Pairing of 31 active neutrons in orbits of a spherical Nilsson potential: quasi-spin bounds

Above a frozen core, the model keeps six levels (0f7/2, 1p3/2, 0f5/2, 1p1/2, 0g9/2, 1d5/2) at ε = 0, 2.6, 3.3, 4, 7, 10.3 MeV, with room for 4, 2, 3, 1, 5, 3 time-reversed pairs. Of the 31 neutrons, one in 1d5/2 stays unpaired (seniority 1), and its fixed energy 10.3 is left out. With p_j pairs in level j, and S₊ = Σ S_j₊ creating a pair in any state,
H = 5.2 p₂ + 6.6 p₃ + 8 p₄ + 14 p₅ + 20.6 p₆ − G S₊S₋, G = 1.5 MeV.
Bound the lowest energy E in this sector.

Bounds are rounded outwards (lower ones down, upper ones up), and the terms that go into them to the safe side. Gaps come from the printed numbers, unless stated otherwise.

Blocking leaves Ω = 4, 2, 3, 1, 5, 2 places for 15 pairs. The levels are quasi-spins 2, 1, 3/2, 1/2, 5/2, 1, with S_j₊S_j₋ = p_j(Ω_j − p_j + 1). The Fermi sea p = (4, 2, 3, 1, 5, 0) gives E ≤ 108.2 − 1.5·(4·1 + 2·1 + 3·1 + 1·1 + 5·1) = 85.7. The total quasi-spin is ≤ 17/2, so its Casimir gives S₊S₋ ≤ 15·3 = 45 and E ≥ 108.2 − 1.5·45 = 40.7. The state φ that attains 45 fills each level to 15/17, and has energy (15/17)·149.4 − 67.5 ≤ 64.33.

Schur complement. The state φ draws 15 of 17 places without replacement, so its energy variance is (15·2/16)·[2077.48/17 − (149.4/17)²] ≤ 84.322. Orthogonal to φ the quasi-spin is ≤ 15/2, so S₊S₋ ≤ 14·2 and H ≥ 108.2 − 1.5·28 = 66.2. With φ's energy rounded down, the lower root of (64.323 − E)(66.2 − E) = 84.322 gives E ≥ 56.03.

Cauchy–Schwarz. Here the hole ordering S₊S₋ = S₋S₊ + 13 does better. With weights w = 0.166, 0.0969, 0.1523, 0.0533, 0.3386, 0.1929 of sum 1, S₋S₊ ≤ Σ S_j₋S_j₊/w_j, so H ≥ Σ f_j(p_j) − 19.5 with convex f_j:
f₁ = −(1.5/0.166)(p + 1)(4 − p), increments −18.07, 0, 18.07, 36.14
f₂ = 5.2 p − (1.5/0.0969)(p + 1)(2 − p), increments 5.20, 36.16
f₃ = 6.6 p − (1.5/0.1523)(p + 1)(3 − p), increments −3.25, 16.45, 36.15
f₄ = 8 p − (1.5/0.0533)(p + 1)(1 − p), increments 36.14
f₅ = 14 p − (1.5/0.3386)(p + 1)(5 − p), increments 0.71, 9.57, 18.43, 27.29, 36.15
f₆ = 20.6 p − (1.5/0.1929)(p + 1)(2 − p), increments 20.60, 36.15
The 15 smallest increments end at 36.15 (next: 36.15) and give p = (4, 1, 3, 1, 5, 1), so E ≥ 0 − 25.76 + 19.8 + 8 + 70 + 5.047 − 19.5 ≥ 57.58.

Two-level pieces. Write H as a sum of five pieces, each with one step of the spectrum and a share of G, so that E is at least the sum of their minima. With q pairs above level k, a piece is tridiagonal in q, for two quasi-spins that Perron–Frobenius makes maximal.
k | piece | quasi-spins | q | lowest ≥
1 | 5.2 q − 0.195 S₊S₋ | 2, 13/2 | 11 to 13 | 49.455
2 | 1.4 q − 0.09 S₊S₋ | 3, 11/2 | 9 to 11 | 9.132
3 | 1.4 q − 0.12 S₊S₋ | 9/2, 4 | 6 to 8 | 4.055
4 | 6 q − 0.525 S₊S₋ | 5, 7/2 | 5 to 7 | 11.566
5 | 6.6 q − 0.57 S₊S₋ | 15/2, 1 | 0 to 2 | −15.401
Piece 1 has diagonal (49.985, 56.55, 63.895) and off-diagonal −0.195·(√96, √78). Shifted by −49.455, its pivots are 0.530, 0.207, 0.14 > 0.
Piece 2 has diagonal (9.63, 11.3, 13.33) and off-diagonal −0.09·(√120, √110). Shifted by −9.132, its pivots are 0.498, 0.216, 0.077 > 0.
Piece 3 has diagonal (5.16, 6.2, 7.72) and off-diagonal −0.12·(√126, √128). Shifted by −4.055, its pivots are 1.11, 0.503, 0.00065 > 0.
Summing all five, E ≥ 58.80.

Barta. No off-diagonal element of H is positive, so E is at least the least local energy Hψ/ψ of any ψ > 0. With the amplitude Π x_j^p_j on each placement of the 15 pairs, Hψ/ψ = Σ 2ε_j p_j − G[15 + (Σ p_j/x_j)(Σ (Ω_j − p_j) x_j)]. For x = 1, 0.856, 0.817, 0.779, 0.613, 0.43, the five lowest of the 20 fillings p and the highest are
(4, 2, 3, 1, 3, 2): 121.4 − 1.5·(15 + 20.8373·1.226) ≥ 60.580
(2, 2, 3, 1, 5, 2): 149.4 − 1.5·(15 + 22.0999·2) ≥ 60.600
(4, 2, 2, 0, 5, 2): 134.8 − 1.5·(15 + 21.5922·1.596) ≥ 60.608
(4, 1, 3, 0, 5, 2): 136.2 − 1.5·(15 + 21.648·1.635) ≥ 60.608
(4, 2, 3, 1, 5, 0): 108.2 − 1.5·(15 + 19.4488·0.86) ≥ 60.611
(3, 2, 3, 1, 5, 1): 128.8 − 1.5·(15 + 20.77431·1.43) ≥ 61.739
So E ≥ 60.580.

The projected BCS state (S₁₊ + 0.85 S₂₊ + 0.81 S₃₊ + 0.77 S₄₊ + 0.6 S₅₊ + 0.43 S₆₊)¹⁵|blocked⟩/15! has a squared norm of about 0.0118, the t¹⁵ coefficient of (1 + t)⁴ (1 + 0.7225 t)² (1 + 0.6561 t)³ (1 + 0.5929 t) (1 + 0.36 t)⁵ (1 + 0.1849 t)². It has ⟨p⟩ ≈ 3.78, 1.85, 2.75, 0.907, 4.26, 1.47 and, from unrounded values, Σ 2ε_j⟨p_j⟩ ≤ 124.79912 and ⟨S₊S₋⟩ ≥ 42.61352, so E ≤ 124.79912 − 1.5·42.61352 ≤ 60.8789. Barta's least and greatest local energies Hψ/ψ for a converged ψ > 0 (20 components, 20 ms) give 60.8770 ≤ E ≤ 60.8771, with ⟨p⟩ ≈ 3.77, 1.85, 2.75, 0.907, 4.26, 1.46. That upper bound is a gain of 24.8229 MeV on the sea, of which this projected state misses 0.0073%.

The column G = 1.5 gives the gap from each lower bound above to 60.8771, as a share of that gain. The other two use their own gains, and retuned, unrounded bounds.
method | G = 0.375 | G = 1.5 | G = 6 | time
Casimir | 1371% | 81% | 14% | <1 ms
Schur | 1057% | 20% | 0.14% | <1 ms
Cauchy–Schwarz | 4.5% | 13% | 7.7% | 40 ms
two-level pieces | 158% | 8.4% | 0.36% | 0.1 s
Barta | 60% | 1.2% | 0.037% | 20 ms